The second heavy-hole miniband of a Ge/SiGe superlattice with eight layers in 14.8 nm

At zero in-plane momentum, a heavy hole's envelope u(z) has H = −(d/dz) p (d/dz) + V, with p = (38.1/m) meV nm² for a relative mass m. These model layers repeat without end:

layer | material | d (nm) | V (meV) | m
1 | Si0.3Ge0.7 | 1.5 | 210 | 0.22
2 | Ge | 2 | 0 | 0.2
3 | Si0.3Ge0.7 | 0.5 | 210 | 0.22
4 | Ge | 3.5 | 0 | 0.2
5 | Si0.3Ge0.7 | 0.8 | 210 | 0.22
6 | Ge | 2 | 0 | 0.2
7 | Si0.3Ge0.7 | 1.5 | 210 | 0.22
8 | Ge | 3 | 0 | 0.2

Enclose miniband 2 for all Bloch vectors, in meV.

All bounds are rounded outwards (lower ones down, upper ones up). Widths, gaps and percentages come from the printed bounds.

A free (Neumann) cut lets u jump, so it can only lower the levels. A hard (Dirichlet) one forces u = 0, and can only raise them. Neither leaves any dependence on the Bloch vector. Cutting all eight interfaces leaves boxes with levels V + p(jπ/d)², from j = 0 if free and j = 1 if hard. Here p ≈ 173.1818, 190.50, 173.1818, 190.50, 173.1818, 190.50, 173.1818, 190.50 and pπ²/d² ≈ 759.66, 470.04, 6836.9, 153.48, 2670.7, 470.04, 759.66, 208.91. Rounded outwards, the free levels start 0, 0, 0 and the hard ones 154, 209, 471.

Cutting through the middles of layers 1, 3, 5 and 7 leaves four wells.

between layers | lowest free levels ≥ | lowest hard levels ≤
1 and 3 | 57.5 | 216.4
3 and 5 | 27.1, 168.4 | 107.6, 430.9
5 and 7 | 64.9 | 196.7
7 and 1 | 52.8, 209.4 | 99.1, 394.6

Sorted, these put miniband 2 in [52.8, 107.6] and miniband 3 above 57.5, which doesn't separate them.

Each level is certified by a count. A layer's solution with end values u and w gives ⟨H − E⟩ = a(u² + w²) − 2buw, where q = √(|E − V|/p), a = pq cot qd and b = pq/sin qd (hyperbolic if E < V). Adding these forms gives an exact Schur complement, a cyclic matrix in which neighbouring interfaces couple by −b (the last by +b if u is antiperiodic). So the levels below E number Σ ⌊qd/π⌋, over layers with E > V, plus that matrix's negative pivots (Wittrick–Williams).

By Floquet theory the bottom of miniband 2 is the second antiperiodic level. At E = 63.9, with p and q unrounded in the later columns:

layer | E − V | q | qd | a | b
1 | −146.1 | 0.9185 | 1.378 | 180.665 | 85.663
2 | 63.9 | 0.5792 | 1.158 | 48.277 | 120.431
3 | −146.1 | 0.9185 | 0.459 | 370.378 | 334.482
4 | 63.9 | 0.5792 | 2.027 | −54.154 | 122.905
5 | −146.1 | 0.9185 | 0.735 | 254.103 | 198.158
6 | 63.9 | 0.5792 | 1.158 | 48.277 | 120.431
7 | −146.1 | 0.9185 | 1.378 | 180.665 | 85.663
8 | 63.9 | 0.5792 | 1.737 | −18.565 | 111.882

From the interface before layer 1, the diagonal is 162.100, 228.942, 418.655, 316.224, 199.949, 302.380, 228.942, 162.100 and the corner entry 111.882. These rounded entries have pivots 162, 184, 340, −13.1, 1350, 273, 176, 0.53, of the same signs as the exact ones, so the count is 0 + 1 = 1 and the bottom is above 63.9.

The top of miniband 2 is the second periodic level. At E = 70.3:

layer | E − V | q | qd | a | b
1 | −139.7 | 0.8981 | 1.347 | 178.09 | 86.73
2 | 70.3 | 0.6075 | 1.215 | 43.01 | 123.46
3 | −139.7 | 0.8981 | 0.449 | 369.34 | 334.99
4 | 70.3 | 0.6075 | 2.126 | −71.81 | 136.19
5 | −139.7 | 0.8981 | 0.719 | 252.51 | 198.91
6 | 70.3 | 0.6075 | 1.215 | 43.01 | 123.46
7 | −139.7 | 0.8981 | 1.347 | 178.09 | 86.73
8 | 70.3 | 0.6075 | 1.822 | −29.75 | 119.49

From the interface before layer 1, the diagonal is 148.34, 221.10, 412.35, 297.53, 180.70, 295.52, 221.10, 148.34 and the corner entry −119.49. These rounded entries have pivots 148, 170, 323, −50.0, 552, 224, 153, −0.51, of the same signs as the exact ones, so the count is 0 + 2 = 2 and the top is below 70.3.

Bisecting on the same count gives the levels for each choice of cut:

cut at | bottom ≥ | top ≤ | excess over the last row's width | time
every interface | 0 | 209 | 3228% | –
every barrier | 52.8 | 107.6 | 773% | 0.4 s
middle of layer 1 only | 59.3 | 77.8 | 195% | 0.1 s on average
middle of layer 2 only | 62.32 | 70.30 | 27% | –
middle of layer 3 only | 58.5 | 73.1 | 132% | –
middle of layer 4 only | 46.3 | 94.9 | 674% | –
middle of layer 5 only | 61.80 | 70.77 | 43% | –
middle of layer 6 only | 62.91 | 70.79 | 25% | –
middle of layer 7 only | 60.1 | 79.1 | 203% | –
middle of layer 8 only | 63.8 | 95.5 | 405% | –
no cut | 63.96 | 70.24 | – | 0.1 s

The free cut in layer 3 loses about 5.5 at the bottom. Adding γu² just after it and subtracting γu² just before it changes nothing in the uncut crystal, but makes the bound 63.48 at γ = −74, 63.96 at γ = −150 and 63.51 at γ = −300 meV nm. These γ are chosen from the uncut crystal's edge state, as about half, once and twice its p(du/dz)/u ≈ −149 there.

With no cut, the bottom is also at most 63.97 and the top at least 70.23, so the width lies in [6.26, 6.28]. Miniband 1 ends in [43.19, 43.20], so the gap below lies in [20.76, 20.78]. Miniband 3 starts in [95.57, 95.58], so the gap above lies in [25.33, 25.35].